Delsarte–Yudin bounds for 73 particles on the sphere S² with the Gaussian core exp(−15r²)

N = 73 classical particles lie on the unit sphere in ℝ³, and r is the chord between two. The energy E sums exp(−15r²) over all 2628 pairs, and E₀ is its minimum.

Bounds are rounded outwards (lower ones down, upper ones up). Gaps come from the printed bounds.

With t = x·y = 1 − r²/2, a pair has f(t) = exp(30t − 30). The zonal polynomials of S² are P₁ = t, P₂ = (3t² − 1)/2, P₃ = (5t³ − 3t)/2, P₄ = (35t⁴ − 30t² + 3)/8, P₅ = (63t⁵ − 70t³ + 15t)/8, P₆ = (231t⁶ − 315t⁴ + 105t² − 5)/16, P₇ = (429t⁷ − 693t⁵ + 315t³ − 35t)/16, … By the addition theorem, each structure factor S_k = 1 + (2/73) Σ_pairs P_k(t) is a sum of squares. For h = Σ c_k P_k,
E = 2664.5 c₀ − 36.5 h(1) + Σ_pairs (f − h) + 36.5 Σ_(k≥1) c_k S_k,
so E₀ ≥ 2664.5 c₀ − 36.5 h(1) if h ≤ f and c₁, c₂, … ≥ 0.

Where should h touch f? The uniform moments are ⟨t^j⟩ = 0, 1/3, 0, 1/5, 0, 1/7, 0, 1/9, 0, … If S₁ to S_m vanished, a particle's 72 partners would have Σ t^j = 73⟨t^j⟩ − 1 = −1, 70/3, −1, 68/5, −1, 66/7, −1, 64/9, −1, … up to j = m. Rule m, the Gauss or Radau quadrature for these sums, puts w partners at each root t of a polynomial. As f's derivatives are nonnegative, its Hermite interpolant there is an h ≤ f. Each has c_k ≥ 0, and proves E₀ ≥ 36.5 Σ w f. The last column is the rule's own 1 + Σ w P_(m+1)(t), which no real configuration can make negative. The table skips some m, and its entries are calculated from the unrounded t and w.
m | polynomial | t (w) | f(t) | lower bound | S_(m+1)
1 | 72t + 1 | −0.014 (72) | 6.169×10⁻¹⁴ | 1×10⁻¹⁰ | −35
2 | (t + 1)(213t − 67) | −1 (17.99), 0.315 (54.01) | 8.8×10⁻²⁷, 1.173×10⁻⁹ | 2×10⁻⁶ | −38
3 | 207t² + 6t − 67 | −0.584 (35.96), 0.555 (36.04) | 2.3×10⁻²¹, 1.574×10⁻⁶ | 0.002 | −26
4 | (t + 1)(335t² − 122t − 67) | −1 (7.99), −0.301 (36.84), 0.665 (27.17) | 8.8×10⁻²⁷, 1.1×10⁻¹⁷, 4.312×10⁻⁵ | 0.04 | −28
6 | (t + 1)(2135t³ − 795t² − 915t + 159) | −1 (4.48), −0.583 (23.59), 0.161 (27.87), 0.794 (16.05) | 8.8×10⁻²⁷, 2.4×10⁻²¹, 1.171×10⁻¹¹, 0.002070 | 1.2 | −22
7 | 1995t⁴ + 140t³ − 1650t² − 60t + 159 | −0.864 (12.46), −0.352 (23.36), 0.315 (23.4), 0.830 (12.78) | 5.2×10⁻²⁵, 2.4×10⁻¹⁸, 1.207×10⁻⁹, 0.006154 | 2.87 | −18
11 | 8547t⁶ + 1386t⁵ − 11025t⁴ − 1260t³ + 3465t² + 210t − 155 | −0.935 (6.06), −0.672 (12.76), −0.262 (16.56), 0.201 (16.62), 0.614 (13.01), 0.891 (7) | 6.2×10⁻²⁶, 1.6×10⁻²², 3.6×10⁻¹⁷, 3.891×10⁻¹¹, 9.440×10⁻⁶, 0.03845 | 9.83 | −12
14 | degree 8 | −1 (1.03), −0.899 (6.11), …, 0.369 (12.59), 0.681 (9.93), 0.901 (5.97) | 8.8×10⁻²⁷, 1.8×10⁻²⁵, …, 5.988×10⁻⁹, 6.945×10⁻⁵, 0.05139 | 11.217 | −1.0
15 | degree 8 | −0.982 (1.88), −0.875 (6.04), …, 0.372 (12.47), 0.682 (9.88), 0.901 (5.96) | 1.5×10⁻²⁶, 3.7×10⁻²⁵, …, 6.540×10⁻⁹, 7.107×10⁻⁵, 0.05151 | 11.226 | 14
At m = 16, the rule has a root outside (−1, 1). Rule 15 has S₁₇ = 6.3, S₁₈ = −8.8, S₁₉ = 1.7, S₂₀ = −1.3, S₂₁ = 0.80.

For an explicit h of degree 6, round the nodes to −1, −0.6, −0.6, 0.2, 0.2, 0.8, 0.8 (doubled where h is tangent). Calculated unrounded and shown to 4 decimals (or to one digit where that would give 0), f's divided differences are
order 0: 9×10⁻²⁷, 1×10⁻²¹, 1×10⁻²¹, 4×10⁻¹¹, 4×10⁻¹¹, 0.0025, 0.0025
order 1: 4×10⁻²¹, 4×10⁻²⁰, 5×10⁻¹¹, 1×10⁻⁹, 0.0041, 0.0744
order 2: 1×10⁻¹⁹, 6×10⁻¹¹, 1×10⁻⁹, 0.0069, 0.1171
order 3: 5×10⁻¹¹, 2×10⁻⁹, 0.0049, 0.1836
order 4: 1×10⁻⁹, 0.0035, 0.1276
order 5: 0.002, 0.0887
order 6: 0.0482
h = 9×10⁻²⁷ + (4×10⁻²¹)(t + 1) + (1×10⁻¹⁹)(t + 1)(t + 0.6) + (5×10⁻¹¹)(t + 1)(t + 0.6)² + (1×10⁻⁹)(t + 1)(t + 0.6)²(t − 0.2) + 0.002(t + 1)(t + 0.6)²(t − 0.2)² + 0.0482(t + 1)(t + 0.6)²(t − 0.2)²(t − 0.8)
= −0.0005 + 0.0037t + 0.0025t² − 0.0348t³ − 0.0312t⁴ + 0.0501t⁵ + 0.0482t⁶
= 0.001 + 0.0043 P₁ + 0.0068 P₂ + 0.0083 P₃ + 0.0079 P₄ + 0.0064 P₅ + 0.0033 P₆.
Here f − h = (t + 1)(t + 0.6)²(t − 0.2)²(t − 0.8)² f⁽⁷⁾(ξ)/5040 ≥ 0, h(1) = 0.038 and E₀ ≥ 1.

Rule 15 violates S₁₈ ≥ 0. Linear programs go further, with h ≤ f proved in interval arithmetic.
degree | k > 15 held at S_k ≈ 0 | nearest shells t (w) with w ≥ 0.01, uncertified | lower bound | next S_k ≤ −0.002 (k ≤ 40) | seconds
18 | 18 | 0.376 (12.27), 0.682 (9.83), 0.901 (5.95) | 11.232 | S₁₉ = −4.3 | 0.08
19 | 17, 18, 19 | 0.382 (11.84), 0.683 (9.77), 0.901 (5.94) | 11.239 | S₂₀ = −5.4 | 0.09
20 | 17, 18, 19, 20 | 0.408 (9.56), 0.686 (9.54), 0.901 (5.92) | 11.259 | S₂₁ = −4.6 | 0.07
21 | 17, 18, 19, 20, 21 | 0.45 (6.15), 0.689 (9.26), 0.902 (5.9) | 11.275 | S₂₂ = −6.1 | 0.1
40 | 17, 18, 19, 20, 21, 22, 23, 24, 25, 26, 29, 30, 31, 34, 35, 36, 37, 38, 39 | 0.629 (5.22), 0.717 (5.41), 0.902 (5.8) | 11.330 | – | 0.2

The best of 1000 numerical descents has, numerically, the point group C2, 37 kinds of site and the Delaunay coordinations 5 (×12), 6 (×61), with t from −1 to 0.924. Its verified energy gives 11.330 ≤ E₀ ≤ 11.565. Relative to the upper bound, the gap is 100% at degree 1, 100% at 2, 100% at 3, 100% at 4, 90% at 6, 75% at 7, 15% at 11, 3.0% at 14, 2.9% at 15, 2.9% at 18, 2.8% at 19, 2.6% at 20, 2.5% at 21 and 2.0% at 40.

Of the remaining gap of 0.235, Σ (f − h) supplies 45.2% (all shares are uncertified, and from unrounded values). Here the trial's pairs are assigned to the relaxed optimum's nearest shell in t, for the first 7 of 17:
r | partners, relaxed | partners, trial | share of gap
0.442 | 5.80 | 5.84 | 41.5%
0.753 | 5.41 | 5.7 | 3.1%
0.862 | 5.22 | 5.26 | 0.4%
1.111 | 9.39 | 9.15 | 0.2%
1.239 | 4.33 | 5.07 | under 0.1%
1.397 | 4.38 | 3.29 | under 0.1%
1.438 | 6.90 | 6.88 | under 0.1%
The S_k supply 54.8%, with 28.0% from those that the next table leaves out. Forbidding P_k at degree 40 adds the last column to the relative gap. A 0 means zero within the solvers' tolerance.
k | c_k | relaxed S_k | trial S_k | share of gap | loss
1 | 0.0355 | 0 | 1.5×10⁻⁷ | under 0.1% | 98%
2 | 0.0547 | 0 | 0.00032 | 0.3% | 98%
10 | 0.0238 | 0 | 0.015 | 5.7% | 31%
13 | 0.00331 | 0 | 0.033 | 1.7% | 5.1%
14 | 0.000909 | 0 | 0.14 | 2.0% | 0.79%
15 | 0 | 3.1 | 5.9 | 0% | 0
16 | 0 | 10 | 5.2 | 0% | 0
17 | 0.000406 | 0 | 0.82 | 5.2% | 0.19%
18 | 0.000857 | 0 | 0.89 | 11.9% | 0.47%

No slack term can exceed the gap, so a ground state has every r ≥ 0.16 (by interval bounds on the last f − h; the trial's least is 0.390) and S₁ ≤ 0.235/(36.5c₁) ≤ 0.19, or |Σx| ≤ 3.8.